Bounds on the lowest ²B₂ and ⁴B₂ levels of three electrons on charges 1, 1, 1 and 1/2 (60° rhombus, R = 2 bohr)

Three electrons move in the continuum around fixed point charges: X(1), X(2), X(3) and X(4) go round a rhombus of side R, whose angle at X(1) is 60°, where R = 2. In atomic units Ĥ = h₁ + h₂ + h₃ + 1/r₁₂ + 1/r₁₃ + 1/r₂₃, with h = −∇²/2 − 1/r_X(1) − 1/r_X(2) − 1/r_X(3) − (1/2)/r_X(4). Energies omit the Coulomb energy among the centres, 3·(1/2)/2 + 2·1/2 + 1/3.464 ≈ 2.039. The point group is C2v, with X(1) at (0, 1.73, −0.14), X(2) at (0, 0, 0.86), X(3) at (0, −1.73, −0.14) and X(4) at (0, 0, −1.14). In each of the sectors ²B₂ (transforming like y) and ⁴B₂, the levels are E₀ ≤ E₁ ≤ …, with each multiplet counted once. Enclose E₀.

Bounds are rounded outwards (lower ones and ρ down, upper ones up). Percentage gaps come from the printed numbers.

The simplest bound unites the centres. With the hydrogen-like g_A = −∇²/2 − 3.5/r_A, h = (2/7)g_X(1) + (2/7)g_X(2) + (2/7)g_X(3) + (1/7)g_X(4), so dropping the repulsion and filling each g's shells gives at least −13.78125 for doublets (1s² 2s) and −9.1875 for quartets (1s 2s 2p). The states of h below −0.323 are counted by the eigenvalues above 1 of its Birman–Schwinger kernel. Expanding that in 1540 Sturmians, with a bound on the rest, shows that eigenvalue number 29 is at most 0.97, so there are only 28: 12×a₁ + 7×b₂ + 6×b₁ + 3×a₂. Gaussian orbitals |i⟩ approximate those, and 2×b₁ + 4×a₁ + 3×b₂ + a₂ more allow for correlation. Bounds on their residuals prove h ≥ Σ eᵢ|i⟩⟨i| − 0.323(1 − P), where P projects on all 38. These are the main ones used below, with their radius about the centre of charge, their mean inverse distance from each kind of centre (which shows where they sit) and their e:

orbital | √⟨r²⟩ | ⟨1/r_X(1)⟩ | ⟨1/r_X(2)⟩ | ⟨1/r_X(4)⟩ | e
1a₁ | 1.53 | 0.61 | 0.93 | 0.64 | −1.8527
1b₂ | 2.11 | 0.76 | 0.51 | 0.49 | −1.4127
2a₁ | 2.10 | 0.49 | 0.78 | 0.61 | −1.1844
1b₁ | 2.50 | 0.40 | 0.48 | 0.44 | −0.9667
3a₁ | 2.6 | 0.56 | 0.48 | 0.58 | −0.9325
4a₁ | 3.5 | 0.35 | 0.37 | 0.35 | −0.7495
2b₂ | 3.3 | 0.37 | 0.37 | 0.35 | −0.6806
1a₂ | 3.5 | 0.35 | 0.33 | 0.32 | −0.6472
3b₂ | 4.5 | 0.31 | 0.27 | 0.27 | −0.6050
5a₁ | 3.7 | 0.29 | 0.34 | 0.33 | −0.5942

Without repulsion a configuration has its bare energy, the sum of its e. Bazley's projection restores part of the repulsion: by Cauchy–Schwarz, 1/r₁₂ is at least the operator that is (Q r₁₂ Q)⁻¹ on a set Q of orbital pairs and 0 elsewhere. One use of it is to split Ĥ into pairs, as half the sum of hᵢ + hⱼ + 2/rᵢⱼ. Each term is then above −2.541 (³B₂) as a triplet and −2.684 (¹A₁) as a singlet. That gives (3/4)(−2.541 − 2.684) ≥ −3.919 for doublets, which have on average 3/2 pairs of each kind, and (3/2)(−2.541) ≥ −3.812 for quartets, whose three pairs are all triplets. With the three projected repulsions kept together, a state with an electron outside P is only known to lie above the other two electrons' bound plus that electron's −0.323. That is a ceiling on the bounds, at −3.143 − 0.323 = −3.466 for doublets and −2.887 − 0.323 = −3.210 for quartets. With all pairs in Q, the sectors with the lowest bounds are:

sector | lowest configuration | bare | configurations | E₀ ≥
²B₂ | (1a₁)² 1b₂ | −1.8527 − 1.8527 − 1.4127 = −5.1181 | 4714 | −3.731
²A₁ | (1a₁)² 2a₁ | −1.8527 − 1.8527 − 1.1844 = −4.8898 | 4880 | −3.522
²B₁ | (1a₁)² 1b₁ | −1.8527 − 1.8527 − 0.9667 = −4.6721 | 4424 | ceiling
²A₂ | (1a₁)² 1a₂ | −1.8527 − 1.8527 − 0.6472 = −4.3526 | 4260 | ceiling
⁴B₂ | 1a₁ 1b₂ 2a₁ | −1.8527 − 1.4127 − 1.1844 = −4.4498 | 2172 | −3.328
⁴A₂ | 1a₁ 1b₂ 1b₁ | −1.8527 − 1.4127 − 0.9667 = −4.2321 | 2056 | ceiling
⁴B₁ | 1a₁ 2a₁ 1b₁ | −1.8527 − 1.1844 − 0.9667 = −4.0038 | 2064 | ceiling
⁴A₁ | 1a₁ 2a₁ 3a₁ | −1.8527 − 1.1844 − 0.9325 = −3.9696 | 2144 | ceiling

The next bare energies in ²B₂ are 1a₁ 1b₂ 2a₁ at −4.4498, (1a₁)² 2b₂ at −4.3860 and (1a₁)² 3b₂ at −4.3104. The next bare energies in ⁴B₂ are 1a₁ 1b₂ 3a₁ at −4.1979, 1a₁ 1b₂ 4a₁ at −4.0149 and 1a₁ 1b₂ 5a₁ at −3.8596. With Q limited to pairs of the lowest orbitals (25 s in all), the ceiling and the first two levels' bounds are:

orbitals | ²B₂ ceiling | E₀ ≥ | E₁ ≥ | ⁴B₂ ceiling | E₀ ≥ | E₁ ≥
2 | −3.510 | −4.098 | −3.942 | −3.361 | −4.098 | −3.846
3 | −3.502 | −3.860 | −3.845 | −3.235 | −3.845 | −3.662
4 | −3.499 | −3.857 | −3.845 | −3.235 | −3.845 | −3.662
6 | −3.488 | −3.846 | −3.778 | −3.225 | −3.496 | −3.469
9 | −3.487 | −3.769 | −3.583 | −3.221 | −3.492 | −3.465
13 | −3.484 | −3.767 | −3.581 | −3.220 | −3.361 | −3.353
28 | −3.481 | −3.760 | ceiling | −3.218 | −3.347 | ceiling
33 | −3.470 | −3.744 | ceiling | −3.214 | −3.336 | ceiling
38 | −3.466 | −3.731 | ceiling | −3.210 | −3.328 | ceiling

For a normalized ψ of K symmetrized correlated Gaussians, λ = ⟨Ĥ⟩ is an upper bound and r = (Ĥ − λ)ψ is the residual. If λ < ρ ≤ E₁, then (Ĥ − E₀)(Ĥ − ρ) ≥ 0, which gives Temple's E₀ ≥ λ − ‖r‖²/(ρ − λ). Even with half its kinetic energy, h is certified to stay above −2.4. So with T the electrons' kinetic energy and any s > 0, Ĥ + c ≥ (T + s)/2 for c = 7.2 + s/2. Dividing the product by Ĥ + c discounts the residual's short wavelengths, and gives the weighted bound E₀ ≥ λ − μ(ρ + c)/(ρ − λ) for a certified μ ≥ 2⟨r|(T + s)⁻¹|r⟩. Both norms are rounded up far enough to cover the rounding of λ.

²B₂ has ρ = −3.466, s = 2 and c = 8.2:

K | λ | ‖r‖² | μ | Temple's bound | weighted bound | seconds
4 | −3.634 | 1.02 | 0.0945 | −9.71 | −6.297 | 0.3
8 | −3.671 | 0.676 | 0.0421 | −6.97 | −4.644 | 0.6
16 | −3.687 | 0.516 | 0.0209 | −6.03 | −4.135 | 1.5
32 | −3.695 | 0.301 | 0.00910 | −5.01 | −3.884 | 3.6
64 | −3.6988 | 0.200 | 0.00302 | −4.558 | −3.7603 | 15
128 | −3.6998 | 0.125 | 0.000864 | −4.235 | −3.7173 | 60
256 | −3.70010 | 0.0530 | 0.000230 | −3.927 | −3.70476 | 240

In the last row ρ − λ = 0.23410, so the weighted bound subtracts 0.000230·4.734/0.23410 ≤ 0.00466.

⁴B₂ has ρ = −3.21, s = 2 and c = 8.2:

K | λ | ‖r‖² | μ | Temple's bound | weighted bound | seconds
4 | −3.247 | 0.947 | 0.0878 | −28.9 | −15.089 | 0.3
8 | −3.282 | 0.709 | 0.0481 | −13.13 | −6.616 | 0.5
16 | −3.299 | 0.507 | 0.0214 | −9.00 | −4.499 | 1.6
32 | −3.308 | 0.336 | 0.00856 | −6.74 | −3.744 | 4.9
64 | −3.312 | 0.189 | 0.00278 | −5.17 | −3.449 | 16
128 | −3.3131 | 0.117 | 0.000795 | −4.45 | −3.3516 | 63
256 | −3.3134 | 0.0637 | 0.000215 | −3.930 | −3.3238 | 250

In the last row ρ − λ = 0.1034, so the weighted bound subtracts 0.000215·4.99/0.1034 ≤ 0.0104.

Here are the lower bounds together. In brackets is each one's gap to the best upper bound, relative to the ionization energy (the ion's ground energy, from a separate trial function, less this level's upper bound: −3.125 + 3.700 = 0.575 for ²B₂) and the mean electron repulsion (1.037 for ⁴B₂).

method | ²B₂ | ⁴B₂
united centres | −13.782 (1753%) | −9.188 (566%)
bare | −5.1181 (247%) | −4.4498 (110%)
pairs | −3.919 (38%) | −3.812 (48%)
Bazley, 38 orbitals | −3.731 (5.4%) | −3.328 (1.4%)
Temple | −3.927 (39%) | −3.930 (59%)
weighted | −3.70476 (0.81%) | −3.3238 (1.0%)
E₀ ∈ | [−3.70476, −3.70010] | [−3.3238, −3.3134]

⁴B₂ − ²B₂ is in [0.37630, 0.39136], and the first row whose bound on ⁴B₂ proves that order is "Bazley, 38 orbitals". Adding at most 2.039 for the centres puts ²B₂ below −1.661, at least 0.161 below separated centres with one 1s electron on a charge 1, one 1s electron on another charge 1 and one 1s electron on another charge 1 (−1/2 − 1/2 − 1/2 = −1.5), which is not the only way to break up. Adding at least 2.038 for the centres puts ⁴B₂ above −1.286, at least 0.214 above separated centres with one 1s electron on a charge 1, one 1s electron on another charge 1 and one 1s electron on another charge 1. The lowest doublet is ²B₂, as the same methods give ²A₁ ≥ −3.522 and at least −3.466 in every other sector. The lowest quartet is ⁴B₂, as the same methods give at least −3.210 in every other sector. The last trial functions have these means, which are not bounds (Σ runs over the electrons or their pairs, and equivalent centres are averaged):

state | kinetic energy | r₁₂ | Σ1/rᵢⱼ | Σ1/r_X(1) | Σ1/r_X(2) | Σ1/r_X(4)
²B₂ | 1.665 | 2.95 | 1.252 | 1.883 | 2.034 | 1.636
⁴B₂ | 1.907 | 3.33 | 1.037 | 1.759 | 1.964 | 1.551